A bulk donor with Rashba coupling, in a Zeeman field

In effective atomic units, H = ½p² + 0.2(σ_xp_y − σ_yp_x) − ½σ_z − 1/r, with Pauli matrices σ. Enclose E, the lowest level with J_z = L_z + σ_z/2 = −3/2 and even parity in z, in the 3D continuum.

Bounds are rounded outwards (lower ones down, upper ones up). Gaps and percentages come from the printed numbers.

Without the attraction, H₀ has the lowest band ½p² − √((0.2p_y)² + (0.2p_x)² + 0.5²). At its minimum the spin lies along the field, and the energy is E₀ = −0.5.

Absorbing the coupling into a matrix gauge field costs at most (0.04 + 0.04)/2, so the diamagnetic inequality gives E ≥ −0.5 − 0.04 − 0.5 = −1.04. Giving 0.46p² to the attraction puts its lowest level in this sector, n = 2, at −0.125/0.92. Then the band of H₀ − 0.46p² starts at −0.5. Together, E ≥ −0.63587. From above, the trial function r e^(−λr) with nℓ, m, spin = 2p, −1, ↓ has ⟨H⟩ = 0.5λ² − 0.5λ + 0.5, and λ = 0.5 gives E ≤ 0.375.

To prove E ≥ ε, show that H − ε has no negative eigenvalue. For a share t of the kinetic energy, write H − ε = [t(p² + λ²)/2 − 1/r] + W. The bracket is diagonal in the Sturmians, which are Coulomb functions with the common exponent λ and ⟨1/r⟩ = 1. Its entries are tλn − 1, with n = radial nodes + ℓ + 1, so only the first few are negative. If W ≥ 0, then W ≥ WP(PWP)⁻¹PW for any projector P (Aronszajn), and with P on a few Sturmians that leaves a finite matrix. For one function φ, with w = ⟨s, Wφ⟩ on each Sturmian s, the determinant changes sign, so that one negative eigenvalue is lifted, if ⟨φ, Wφ⟩ + Σw²/(tλn − 1) < 0. Sturmians left out of a table have w = 0.

Take t = 0.9, λ = 0.4 and ε = −0.573. Then the band of H₀ − 0.45p² starts at −0.5. That is at least ε + tλ²/2 = −0.501, so W ≥ 0. For the single Sturmian φ with nℓ, m, spin = 2p, −1, ↓,
  Wφ = [0.08/r + 0.493 + 0.2(σ_xp_y − σ_yp_x) − ½σ_z]φ.
The table has each operator's element between s and φ at λ = 1. By scaling, w is their sum with the weights 0.493/0.4 = 1.2325, 0.2 and −0.5/0.4 = −1.25, plus 0.08 for s = φ.
s (nℓ, m, spin) | overlap | σ_xp_y − σ_yp_x | σ_z | w | tλn − 1 | w²/(tλn − 1)
2p, −1, ↓ | 2 | 0 | −2 | 5.045 | −0.28 | −90.90
3p, −1, ↓ | −1 | 0 | 1 | −2.483 | 0.08 | 77.07
3d, −2, ↑ | 0 | −2 | 0 | −0.4000 | 0.08 | 2.000
The last column and ⟨φ, Wφ⟩ = 5.045 add up to −6.8 < 0. That lifts the bracket's only negative entry, so E ≥ −0.573.

Now P takes all Sturmians with n ≤ N. The upper bound is Rayleigh–Ritz's in the same shells, with its own λ, and both are checked in interval arithmetic.
N | functions | λ | t | lower | upper | gap/binding | seconds, given λ
2 | 1 | 0.4 | 0.9 | −0.573 | 0.38 | 16 | 0.01
3 | 3 | 0.35 | 0.93 | −0.5638 | −0.55960 | 0.070 | 0.009
4 | 6 | 0.4 | 0.75 | −0.56009 | −0.559885 | 0.0034 | 0.009
6 | 15 | 0.4 | 0.74 | −0.5599284 | −0.55992400 | 7.3e-5 | 0.009
8 | 28 | 0.5 | 0.47 | −0.559924630 | −0.559924557 | 1.2e-6 | 0.01
11 | 55 | 0.5 | 0.47 | −0.55992459574 | −0.55992459555 | 3.2e-9 | 0.01
The binding energy obeys 0.05992459555 ≤ E₀ − E ≤ 0.05992459574, and relative gaps use its lower end. The earlier lower bounds fall short of the best upper one by 801% (diamagnetic inequality), 127% (shared kinetic energy) and 22% (one-function projection).

Perturbation theory from −1/8 adds 0.5 at first order, and −0.08 (ℓ = 2) at second order. Its total, 0.295, is above the best upper bound by 1430% of the binding energy.

Keeping only the lowest angular momenta, at N = 6 and the same λ, with t searched afresh:
max ℓ | its weight in ψ at N = 11 (uncertified) | lower | upper
1 | 0.00470 | −0.568 | 0.38
2 | 0.99478 | −0.5646 | −0.55963
3 | 2.9e-4 | −0.559936 | −0.559910
4 | 2.3e-4 | −0.5599302 | −0.55992384

The best Ritz function's moments (uncertified), with the first trial's in brackets, are ⟨1/r⟩ ≈ 0.120 (0.250), ⟨r⟩ ≈ 9.72 (5.00), ⟨σ_xp_y − σ_yp_x⟩ ≈ −0.0470 (0) and ⟨σ_z⟩ ≈ 0.990 (−1.00).

Other levels, bounded the same way:
sector | level | lower | upper | level − E ≥ | ≤
J_z = 1/2, even in z | 1 | −1.014563 | −1.014543 | −0.454639 | −0.454618
J_z = −1/2, even in z | 1 | −0.637569 | −0.637568 | −0.077645 | −0.077643
J_z = 3/2, even in z | 1 | −0.632335 | −0.632334 | −0.072411 | −0.072409

Varying the Zeeman field:
Zeeman field | E₀ | binding at least | at most
0 | −0.02 | 0.161821 | 0.161822
0.25 | −0.25 | 0.065630 | 0.065631
0.5 | −0.5 | 0.059924 | 0.059925
1 | −1 | 0.057592 | 0.057593
2 | −2 | 0.056540 | 0.056541